Rabi-coupled bosons on the rhombic chain at filling 1

Each site of the infinite rhombic chain (each hub A is linked to the next through two B sites in parallel) holds any number of bosons a and b, with n = n_a + n_b. An A site (1/3 of all) has 4 neighbours, and a B site has 2 neighbours.
H = −Σ_⟨ij⟩ K_ij + Σ u_i, with K_ij = a_i†a_j + b_i†b_j + h.c. and u = (5/2)n_a(n_a − 1) + (5/2)n_b(n_b − 1) + (5/2)n_a n_b − (1/3)(a†b + b†a).
Bound e, the lowest energy per site at mean density ⟨n⟩ = 1.

Bounds and percentage ranges are rounded outwards (lower ends down, upper ends up), and the tail's coefficients down. Gaps and other percentages come from the printed numbers.

Anderson's bound writes H as a sum of overlapping cluster Hamiltonians h, each at least its lowest level. A chemical potential handles the density: replacing u by v = u + 0.1n shifts e by 0.1. Each h conserves N = Σ n, so small N can be diagonalized (levels at or near the minimum are rounded down, to certified floors). For the tail of large N, h is bounded by a sum of one-site floors, since ±K_ij ≤ n_i + n_j, and minimizing over the composition, with a†b + b†a ≤ n, gives u ≥ (15/8)n² − (17/6)n.
A bond, from A to B, has h = −K₁₂ + ¼v₁ + ½v₂. For N = 0…5 the lowest levels are 0, −1.088, −1.663, −1.65, −1.054, 0.16. For whole n the floor is 0.46875n² − (101/60)n ≥ 2n − 217/30 on A and 0.9375n² − (71/30)n ≥ 2n − 299/60 on B, so h ≥ 2N − 733/60, which is at least −0.2167 from N = 6 on. So e ≥ −0.1 + 4/3 × (−1.663) ≥ −2.318.

For the star of bonds around an A site, let h be u + 0.73n at the centre, plus the mean of 2u + 1.46n − 4K over its 4 neighbours. For N = 0…10 the lowest levels are 0, −1.705, −2.814, −3.522, −3.879, −3.8812, −3.502, −2.734, −1.581, −0.038, 1.907. For whole n the floor is 1.875n² − 6.1034n ≥ 2.55n − 9.8068 on the centre and 0.9375n² − 2.0517n ≥ 2.55n − 5.4534 on each of 4 tips, so h ≥ 2.55N − 31.6204, which is at least −3.5704 from N = 11 on. The stars add up to H with u replaced by u + 0.73n, so e ≥ −0.73 + 1/3 × (−3.8812) ≥ −2.024.

Trial states bound e from above. The best Gutzwiller product of one-site states that was found has probabilities P(0), P(1), … ≈ 0.187, 0.497, 0.267, 0.046, 0.003, <0.001, … with |⟨a⟩| = 0.73 and |⟨b⟩| = 0.73 on A, and 0.273, 0.558, 0.157, 0.012, <0.001, … with |⟨a⟩| = 0.62 and |⟨b⟩| = 0.62 on B. From its unrounded amplitudes, on-site energy 0.602 and hopping −2.4196 give e ≤ −1.817. Products of clusters of 2 and 1 sites, holding 1/4 of the bonds, give −1.834. Matrix-product states of bond dimension 2, 4 and 8 give −1.893, −1.917 and −1.927.

In the table, a cluster's bonds first have equal weights within a class, each with its share of its ends. Then each u, n and bond gets its own weight. The chemical potential is optimized for every entry. Sectors up to the listed N (lower for a row's smaller clusters) are certified one by one, on symmetric states, which hold the lowest level by Perron–Frobenius. Gaps from the reweighted bounds to −1.927 are relative to T = 2.46, the size of the hopping energy in the matrix-product state.
clusters | sites | N ≤ | states in the largest sector | e ≥ (equal) | e ≥ (reweighted) | gap | seconds
bonds | 2 | 18 | 1330 | −2.317 | −2.317 | 16% | 0.2
pairs of adjacent bonds | 3, 3 | 10 | 1547 | −2.144 | −2.110 | 7.4% | 0.5
4-rings | 4 | 12 | 13668 | −2.058 | −2.058 | 5.3% | 1
stars | 5, 3 | 15 | 70556 | −2.061 | −2.024 | 3.9% | 8

Once averaged over the lattice's symmetries, a state has the same ⟨n⟩, ⟨u⟩ and ⟨K⟩ throughout each class, and reweighting exploits that. The optimum of the equally weighted stars has these uncertified averages:
part | averages | its best share of the class's u or K
α: 1 A site of degree 4 | ⟨n⟩ = 1.21, ⟨u⟩ = 1.05 | 0.99
β: 4 B sites of degree 1 | ⟨n⟩ = 0.95, ⟨u⟩ = 0.28 | 0.99
4 bonds α–β | ⟨K⟩ = 1.94 | 0.99
γ: 1 B site of degree 2 | ⟨n⟩ = 0.86, ⟨u⟩ = 0.20 | 0.01
δ: 2 A sites of degree 1 | ⟨n⟩ = 1.07, ⟨u⟩ = 0.48 | 0.01
2 bonds γ–δ | ⟨K⟩ = 1.78 | 0.01
After reweighting, and leaving out any cluster whose bonds get almost no weight, ⟨u⟩ = 0.96 on A sites, ⟨u⟩ = 0.24 on B sites and ⟨K⟩ = 1.88 on bonds. Leaving the weights of n, of u or of the bonds unoptimized gives −2.044, −2.052 or −2.047. With all weights free, also making equivalent sites agree on every P(n) up to n = 4 adds nothing visible. Thus −2.024 ≤ e ≤ −1.927, and the Gutzwiller bound is too high by 4.4% to 8.5% of T.

With the hopping scaled by s, using reweighted pairs of adjacent bonds:
s | e ≥ | Gutzwiller e ≤
1/4 | −0.493 | −0.351
1/2 | −0.930 | −0.710
3/4 | −1.492 | −1.232
5/4 | −2.755 | −2.436
3/2 | −3.416 | −3.075
2 | −4.766 | −4.391
As e is concave in s, the true hopping energy at s = 1 is at least (−4.766 + 1.927)/1 = −2.839 and at most (−1.927 + 0.93)/0.5 = −1.994.